Contact forces on a line: energy bounds for ABC with masses 1 : 1 : 1

Particles on a continuous line, at zero total momentum, have H = Σpᵢ²/2mᵢ − Σgᵢⱼ δ(xᵢ − xⱼ), with ħ = 1, masses m_A = 1, m_B = 1 and m_C = 1, and couplings g_AC = 1, g_BC = 2 and g_AB = 1, 2 or 5. Bound the bottom E of the spectrum of ABC, and test its stability.

Bounds given as decimals are rounded outwards (lower ones down, upper ones up), and decimal values of ε down. Percentages come from the printed numbers.

Pairs. If the kinetic energy is shared out as Σaᵢⱼpᵢⱼ², with pᵢⱼ conjugate to xᵢ − xⱼ, each attractive pair contributes at least −g²/4a. With μ the reduced mass, the naive a = 1/(4μ) drops the pairs' overall motion, and Hall and Post's a = (mᵢ + mⱼ)/(2μΣm) does not. Their optimized version also mixes spectators' momenta into each pᵢⱼ (particles are numbered alphabetically). Percentages are gaps to the best upper bound, relative to its size.
For g_AB = 1, the attractive pairs AB, AC and BC get a = (1/2, 1/2, 1/2) and E ≥ −1/2 − 1/2 − 2 = −3 (60%), or a = (2/3, 2/3, 2/3) and E ≥ −3/8 − 3/8 − 3/2 = −9/4 (20%). With p₁₂ = (p₁ − p₂)/2 − (1/6)p₃, p₁₃ = (p₁ − p₃)/2 − (1/6)p₂ and p₂₃ = (p₂ − p₃)/2, the shares can be a = (0.5400, 0.5400, 0.8800), rounded down, and E ≥ −2.063 (9.7%).
For g_AB = 2, the attractive pairs AB, AC and BC get a = (1/2, 1/2, 1/2) and E ≥ −2 − 1/2 − 2 = −9/2 (57%), or a = (2/3, 2/3, 2/3) and E ≥ −3/2 − 3/8 − 3/2 = −27/8 (18%). With p₁₂ = (p₁ − p₂)/2 − (1/9)p₃, p₁₃ = (p₁ − p₃)/2 and p₂₃ = (p₂ − p₃)/2 + (1/9)p₁, the shares can be a = (0.7776, 0.4192, 0.7776), rounded down, and E ≥ −3.169 (11%).
For g_AB = 5, the attractive pairs AB, AC and BC get a = (1/2, 1/2, 1/2) and E ≥ −25/2 − 1/2 − 2 = −15 (76%), or a = (2/3, 2/3, 2/3) and E ≥ −75/8 − 3/8 − 3/2 = −45/4 (32%). With p₁₂ = (p₁ − p₂)/2 − (1/22)p₃, p₁₃ = (p₁ − p₃)/2 + (2/7)p₂ and p₂₃ = (p₂ − p₃)/2 + (17/54)p₁, the shares can be a = (0.9649, 0.3073, 0.6109), rounded down, and E ≥ −8.928 (5.0%).

Orderings. Cut space into the orderings of the particles, and split each contact's g into shares y and y′ for the two orderings that meet there. In one ordering, give the particles numbers u that step up by y from left to right. Completing the squares |∂ᵢΨ + 2mᵢuᵢΨ|², with Σmu shifted to 0, absorbs those shares and leaves the energy ε = −2[Σmu² − (Σmu)²/Σm], so E ≥ min ε. One choice is y = g/2. Another is Barta's, 2mᵢuᵢ = −∂ᵢ ln ψ for ψ = exp(−Σκᵢⱼ|xᵢ − xⱼ|) with κ = μg, and then ε is ψ's local energy. Mirror images are counted together.
For g_AB = 1, κ = 1/2 (AB), 1/2 (AC) and 1 (BC).
ordering | ε for y = g/2 | 2mu from ψ | its ε
ABC | −7/3 | −1, −1/2, 3/2 | −7/4
ACB | −7/3 | −1, −1/2, 3/2 | −7/4
BAC | −1 | −3/2, 0, 3/2 | −9/4
Halving is limited by ABC, where u = (0, 1/2, 3/2) and E ≥ −2[5/2 − 2²/3] = −7/3 (24%). Barta's choice is limited by BAC, and gives E ≥ −9/4 (20%).
For g_AB = 2, κ = 1 (AB), 1/2 (AC) and 1 (BC).
ordering | ε for y = g/2 | 2mu from ψ | its ε
ABC | −4 | −3/2, 0, 3/2 | −9/4
ACB | −7/3 | −3/2, −1/2, 2 | −13/4
BAC | −7/3 | −2, 1/2, 3/2 | −13/4
Halving is limited by ABC, where u = (0, 1, 2) and E ≥ −2[5 − 3²/3] = −4 (40%). Barta's choice is limited by ACB, and gives E ≥ −13/4 (13%).
For g_AB = 5, κ = 5/2 (AB), 1/2 (AC) and 1 (BC).
ordering | ε for y = g/2 | 2mu from ψ | its ε
ABC | −13 | −3, 3/2, 3/2 | −27/4
ACB | −7/3 | −3, −1/2, 7/2 | −43/4
BAC | −31/3 | −7/2, 2, 3/2 | −37/4
Halving is limited by ABC, where u = (0, 5/2, 7/2) and E ≥ −2[37/2 − 6²/3] = −13 (53%). Barta's choice is limited by ACB, and gives E ≥ −43/4 (26%).

Best shares. Maximizing min ε, with y + y′ ≥ g at each contact, is a convex problem, whose solution is rounded here. The last column compares its multipliers with the orderings' probabilities in the best one-term trial state, each rounded so that they add up to 1. For g_AB = 1:
ordering | y | ε | probability
ABC | 0.314, 1 | −1.884 | 0.358 / 0.366
ACB | 0.314, 1 | −1.884 | 0.358 / 0.366
BAC | 0.686, 0.686 | −1.883 | 0.284 / 0.268
So E ≥ −1.884, and with six decimals in y, E ≥ −1.8832 (0.17%, 0.06 s).
For g_AB = 2:
ordering | y | ε | probability
ABC | 0.847, 0.847 | −2.870 | 0.356 / 0.372
ACB | 0.5, 1.153 | −2.875 | 0.322 / 0.314
BAC | 1.153, 0.5 | −2.875 | 0.322 / 0.314
So E ≥ −2.875, and with six decimals in y, E ≥ −2.8729 (0.33%, 0.02 s).
For g_AB = 5:
ordering | y | ε | probability
ABC | 2.426, 0.197 | −8.537 | 0.385 / 0.415
ACB | 1.089, 1.803 | −8.534 | 0.231 / 0.207
BAC | 2.574, −0.089 | −8.540 | 0.384 / 0.378
So E ≥ −8.540, and with six decimals in y, E ≥ −8.537 (0.42%, 0.02 s).

Upper bounds. The state exp(−Σ c × gap between neighbours) is continuous if each rate c depends only on the two groups that the gap separates, and an ordering then has weight Π1/c, as does its mirror image.
For g_AB = 1, ψ has c = 1 (A|BC), 3/2 (B|AC) and 3/2 (C|AB), and the weighted mean of its ε gives E ≤ −15/8. Rates (1.1, 1.5, 1.5) give −1.8768, and a sum of six such terms gives −1.8800 (0.7 s).
For g_AB = 2, ψ has c = 3/2 (A|BC), 2 (B|AC) and 3/2 (C|AB), and the weighted mean of its ε gives E ≤ −57/20. Rates (1.6, 1.9, 1.6) give −2.8549, and a sum of six such terms gives −2.8635 (0.7 s).
For g_AB = 5, ψ has c = 3 (A|BC), 7/2 (B|AC) and 3/2 (C|AB), and the weighted mean of its ε gives E ≤ −135/16. Rates (3.1, 3.4, 1.7) give −8.479, and a sum of six such terms gives −8.501 (0.5 s).

Result. The same method bounds the fragments, whose energies are the break-up thresholds. For g_AB = 1, −1.8832 ≤ E ≤ −1.8800. The thresholds obey E(BC) ≥ −1, E(AB) ≥ −1/4 and E(AC) ≥ −1/4, so ABC is stable by at least 0.88. For g_AB = 2, −2.8729 ≤ E ≤ −2.8635. The thresholds obey E(AB) ≥ −1, E(BC) ≥ −1 and E(AC) ≥ −1/4, so ABC is stable by at least 1.8. For g_AB = 5, −8.537 ≤ E ≤ −8.501. The thresholds obey E(AB) ≥ −25/4, E(BC) ≥ −1 and E(AC) ≥ −1/4, so ABC is stable by at least 2.2.